Is there a gap in a weighted Motzkin chain?

Each site of an infinite chain has the states |0⟩, |u⟩, |d⟩, and H = Σhᵢ, where hᵢ acts on 2 consecutive sites as P₁ + P₂ + P₃ + P₄, with orthogonal projectors on
P₁: |0u⟩ − |u0⟩
P₂: |d0⟩ − |0d⟩
P₃: |00⟩ − 3|ud⟩
P₄: |du⟩
Bound Δ, the infimum of the positive spectrum over all finite defects and domain walls between zero-energy states.

Lower bounds on the levels εₘ are rounded down.

The moves conserve the count N(u) − N(d). Up to period 3, the repeating patterns on which no term acts are u and d.

On 3 sites, h₁+h₂ splits the strings on which it acts into connected classes:
000 0ud u0d ud0: [[2,−3,0,−3], [−3,14,−5,0], [0,−5,10,−5], [−3,0,−5,14]]/10, eigenvalues 0, 3/5, 7/5, 2
00u 0u0 u00 uud udu (and 1 more with this spectrum): [[6,−5,0,0,−3], [−5,10,−5,0,0], [0,−5,6,−3,0], [0,0,−3,9,0], [−3,0,0,0,19]]/10, characteristic polynomial (x − 1)(400x⁴ − 1600x³ + 1900x² − 600x + 9), eigenvalues 0.0158, 0.470, 1, 1.53, …
0uu u0u uu0 (and 1 more with this spectrum): [[1,−1,0], [−1,2,−1], [0,−1,1]]/2, eigenvalues 0, 1/2, 3/2
0du d0u du0: [[3,−1,0], [−1,2,−1], [0,−1,3]]/2, eigenvalues 1/2, 3/2, 2
duu (and 1 more with this spectrum): 1

Lower bounds. Let εₘ be the least nonzero level of m consecutive terms with open ends. Terms more than 1 apart commute, so their products are ≥ 0, and ‖h‖ ≤ 1. Squaring the block and adding its translates, as Knabe did, then gives Δ ≥ (mεₘ − 1)/(m − 1), which no length below makes positive. A semidefinite program also looks for a γ for which H² − γH splits into positive m-term pieces and positive distant products, so Δ ≥ γ.
m | largest matrix | εₘ ≥ | in the class of | unknowns in the program | γ | seconds
2 | 5 | 0.0157 | 00u | 4 | fails (≈ −0.95) | 0.02
3 | 12 | 0.00461 | 0000 | 50 | fails (≈ −0.069) | 0.04
4 | 30 | 0.0130 | 00000 | 371 | none | 0.1
5 | 76 | 0.0129 | 00uuuu | – | not run | 0.06
6 | 196 | 0.0114 | 00uuuuu | – | not run | 0.2

Upper bounds. H maps a finite defect in such patterns only to other shapes and positions of it, and any positive level among these is at least Δ (z is the Bloch phase per step, tried at ±1). A search of hundreds of defects for low levels gave these examples:
- …ddd uuu… cannot move. On it H = 1.
- …uuu 0 uuu… only hops, in steps of 1. On it 2H = 2 − z − z⁻¹. Its rank is 0 at z = 1 but 1 at z = −1. So a band rises continuously from zero, as about 0.50 times the squared change in wave number.

Hence Δ = 0, and no block of any length could give a positive bound.